The equation of state of the depleted Kondo model on a chain with four-rings, pentagons and three sites per cell

Spin-½ electrons move on an infinite one-dimensional lattice with sites A, B and C in each cell. Each site i of kind A or C also has a localized spin ½, labelled i′. Each cell's bonds, with the far end's cell offset in brackets, are of three types:
  α: A–B, B–C
  β: A–C(1)
  γ: B–A(1), C–B(1)
Coordination numbers are 3 for A and C, and 4 for B.

  H = −Σ_bonds t T_ij + Σ_sites J_K S_i·S_i′,

with T_ij = Σ_σ (c†_iσ c_jσ + h.c.), n_i = n_i↑ + n_i↓ and S_i the spin at i. Here t = 1; J_K = 1.5 on A and C; J_K = 0 on B. Let e(n) be the ground-state energy per site at n electrons per site. What do bounds on it prove about the chemical potential, the charge gap at n = 1/3 and phase separation?

Bounds are rounded outwards (lower ones down, upper ones up), the lines' intercepts down and trial values Φ up. Percentages come from the printed numbers.

Lower bounds come from Anderson's argument. In a symmetry-averaged state equivalent terms have equal means, so one cell of H − μ Σ n_i has the same mean as any cluster operator h with the same total coefficient for each type of term. That mean is at least the lowest level of h over all particle numbers, or the sum of these if several clusters share h. The equivalent sites are A ~ C. The coefficients are optimized on the sites A0 B0 A1 (I) and A0 B0 C1 (II), and then on A0 B1 C1 A2 B2, there with T_ij and S_i·S_j allowed on further pairs, in 0.6 s a point. Sites are named by position, so B1 is site B of cell 1. Upper bounds are from matrix-product states of bond dimension up to 56. The gap between the two is given relative to the energy that the upper bound gains over uncorrelated sites, filled at random so as to minimize just the on-site terms.

At n = 1/3, with sites numbered from 1 as listed, the coefficients on three sites, at μ = −3.45, round to
  h on I = −2 T_12 − 2 T_23 + 0.76 S_1·S_1′ + 0.76 S_3·S_3′ + 2.04 n_1 + 2.04 n_3 + 3.45 n_2.
  h on II = −T_13 + 0.74 S_1·S_1′ + 0.74 S_3·S_3′ + 1.41 n_1 + 1.41 n_3.
With 0, 1, 2, … electrons the lowest levels are about 0.00, −0.440, −0.422, 1.28, 3.71, 9.24, 15.06 on I; 0.000, −0.003, −0.003, −0.003, 0.67, 2.82, 5.64 on II. The proved minima give e ≥ [−0.4402 − 0.0026 − 3.45]/3 ≥ −1.298.

The table's other lower bounds, including all those on 5 sites, come from separate certificates that are not shown. Unless stated otherwise, what follows uses the better lower bound in each row. Each certificate holds at every density, as a line of slope μ below e(n).
n | lower bound, 3 sites | lower bound, 5 sites | upper bound | uncorrelated sites | gap | the better bound's line
1/6 | −0.649 | −0.641 | −0.555 | −0.188 | 23% | −0.001 − 3.842n
1/3 | −1.298 | −1.188 | −0.956 | −0.375 | 40% | −0.165 − 3.071n
1/2 | −1.805 | −1.576 | −1.241 | −0.563 | 49% | −0.777 − 1.598n
2/3 | −2.300 | −1.796 | −1.492 | −0.750 | 41% | −1.198 − 0.897n
5/6 | −2.472 | −1.892 | −1.583 | −0.750 | 37% | −1.837 − 0.066n
1 | −2.555 | −1.892 | −1.635 | −0.750 | 29% | −1.892
4/3 | −2.300 | −1.796 | −1.519 | −0.750 | 36% | −2.992 + 0.897n
5/3 | −1.298 | −1.188 | −0.960 | −0.375 | 39% | −6.308 + 3.072n
11/6 | −0.649 | −0.641 | −0.518 | −0.188 | 37% | −7.685 + 3.842n
Exactly, e(0) = 0 and e(2) = 0.

Since e is convex, its slopes on either side of n lie between those of any chords to a lower and a higher density. The best chords give:
  n = 1/6: μ ≥ (−0.641 − 0)/(1/6) ≥ −3.85 and μ ≤ (−0.956 + 0.641)/(1/6) ≤ −1.89
  n = 1/3: μ ≥ (−1.188 − 0)/(1/3) ≥ −3.57 and μ ≤ (−1.492 + 1.188)/(1/3) ≤ −0.91
  n = 1/2: μ ≥ (−1.576 + 0.555)/(1/3) ≥ −3.07 and μ ≤ (−1.635 + 1.576)/0.5 ≤ −0.11
  n = 2/3: μ ≥ (−1.796 + 0.555)/0.5 ≥ −2.49 and μ ≤ (−1.519 + 1.796)/(2/3) ≤ 0.42
  n = 5/6: μ ≥ (−1.892 + 0.956)/0.5 ≥ −1.88 and μ ≤ (−1.519 + 1.892)/0.5 ≤ 0.75
  n = 1: μ ≥ (−1.892 + 1.492)/(1/3) ≥ −1.20 and μ ≤ (−1.519 + 1.892)/(1/3) ≤ 1.12
  n = 4/3: μ ≥ (−1.796 + 1.583)/0.5 ≥ −0.43 and μ ≤ (−0.960 + 1.796)/(1/3) ≤ 2.51
  n = 5/3: μ ≥ (−1.188 + 1.519)/(1/3) ≥ 0.99 and μ ≤ (0 + 1.188)/(1/3) ≤ 3.57
  n = 11/6: μ ≥ (−0.641 + 0.960)/(1/6) ≥ 1.91 and μ ≤ (0 + 0.641)/(1/6) ≤ 3.85
The charge gap at n = 1/3, the jump of the slope, is at most −0.91 + 3.57 = 2.66. Chords cannot show that it is positive.

If two densities coexist, e is linear between them. That rules out these pairs, and any that enclose them:
  0 and 1/2: mixed with weights 2/3 and 1/3, they have energy at least −0.526, but e(1/6) ≤ −0.555;
  1/6 and 5/6: mixed with weights 3/4 and 1/4, they have energy at least −0.954, but e(1/3) ≤ −0.956;
  1/3 and 4/3: mixed with weights 2/3 and 1/3, they have energy at least −1.391, but e(2/3) ≤ −1.492;
  5/6 and 5/3: mixed with weights 2/5 and 3/5, they have energy at least −1.470, but e(4/3) ≤ −1.519;
  1 and 11/6: mixed with weights 3/5 and 2/5, they have energy at least −1.392, but e(4/3) ≤ −1.519;
  4/3 and 2: mixed with weights 1/4 and 3/4, they have energy at least −0.449, but e(11/6) ≤ −0.518.

At a given μ the density minimizes e − μn. A line a + sn and a trial value Φ of e − μn then require a + (s − μ)n ≤ Φ.
  At μ = −2.5 the state with n = 1/6 reaches −0.138, so n ≥ (−0.138 + 0.001)/(−3.842 + 2.5) ≥ 0.10 and n ≤ (−0.138 + 1.198)/(−0.897 + 2.5) ≤ 0.67.
  At μ = −1 the state with n = 2/3 reaches −0.825, so n ≥ (−0.825 + 0.165)/(−3.071 + 1) ≥ 0.31 and n ≤ (−0.825 + 1.892)/(0 + 1) ≤ 1.07.
  At μ = 1 the state with n = 4/3 reaches −2.852, so n ≥ (−2.852 + 1.892)/(0 − 1) ≥ 0.96 and n ≤ (−2.852 + 6.308)/(3.072 − 1) ≤ 1.67.
  At μ = 2.5 the state with n = 5/3 reaches −5.126, so n ≥ (−5.126 + 2.992)/(0.897 − 2.5) ≥ 1.33 and n ≤ (−5.126 + 7.685)/(3.842 − 2.5) ≤ 1.91.